Gap of an Ising-like XXZ ferromagnet on the honeycomb bilayer

Spins ½ sit on the honeycomb bilayer (each site has 3 in-plane bonds and 1 interlayer bond). H sums a term h over the bonds: P + 3Q on in-plane bonds and P + Q on interlayer bonds, where P projects on |↑↑⟩ − |↓↓⟩ and Q on the singlet. Bound the least nonzero level Δ in the limit of large tori.

All bounds are rounded outwards (lower ones down, upper ones up). The percentage width comes from the printed bounds.

In Pauli matrices, h = 1 − XX′ − (1/2)YY′ − (1/2)ZZ′ on in-plane bonds and h = 1/2 − (1/2)XX′ on interlayer bonds. The two uniform products of |↑⟩ ± |↓⟩ have zero energy, and overlap by 0 per site.

Upper bounds. Call one ground state's spin 0 and the orthogonal spin 1. Then h on in-plane bonds gives 01 the energy 2, with amplitude −1 for 01 ↔ 10; h on interlayer bonds gives 01 the energy 1, with amplitude 0 for 01 ↔ 10. Waves of a few flips become orthogonal to both ground states on large tori. One flip spread evenly over all sites costs 3 × 1 + 1 × 1 = 4.

Lower bounds come from H² ≥ γH. In H², products of disjoint bonds are ≥ 0, and adjacent ones obey {h,h′} ≥ −c(h + h′), with c set by the worse parity sector of three spins:
in-plane then in-plane, on ↑↑↑, ↓↓↑, ↓↑↓, ↑↓↓: h + h′ = [[2,−1,0,−1], [−1,4,−3,0], [0,−3,6,−3], [−1,0,−3,4]]/2, {h,h′} = [[1,−2,3,−2], [−2,3,−6,5], [3,−6,9,−6], [−2,5,−6,3]]/2, c = 1/2
in-plane then interlayer, on ↑↑↑, ↓↓↑, ↓↑↓, ↑↓↓: h + h′ = [[2,−1,0,−1], [−1,2,−1,0], [0,−1,4,−3], [−1,0,−3,4]]/2, {h,h′} = [[1,−1,2,−2], [−1,1,−2,2], [2,−2,3,−3], [−2,2,−3,3]]/2, c = (−3 + √14)/5 ≤ 0.149
Also h ≤ h² ≤ 3h on in-plane bonds and h² = h on interlayer bonds. So the weakest bonds, the in-plane ones, are left with γ = 1 − 4 × 1/2 − 2 × 0.149 ≈ −1.3, which proves nothing.

Knabe's argument squares the star of bonds at each site, which counts each adjacent pair once and each h² twice. The star of 4 has gap 1. Then the weakest bonds, the in-plane ones, are left with γ = 1 + 1 − 3 ≈ −1.0, which proves nothing.
The squares of bonds have gap 2. Square each instead, correct the count of h², and pay c for the adjacent pairs left over. Then the weakest bonds, the in-plane ones, are left with γ = 1 × 2 − 4 × 1/2 = 0, which proves nothing.

A semidefinite program instead splits H² − γH, sharing out its nearby products and each P and Q among clusters so that every cluster's operator is ≥ 0:
clusters added | shapes so far | unknown weights | Δ ≥ | seconds
three connected sites | 2 | 6 | 0.451 | 0.02
a site with its neighbours and all their mutual bonds | 3 | 12 | 0.999 | 0.04
loops of 4 and 6 sites | 5 | 24 | 3.99999 | 0.1

So 3.99999 ≤ Δ ≤ 4, a width of under 0.001% of the upper bound.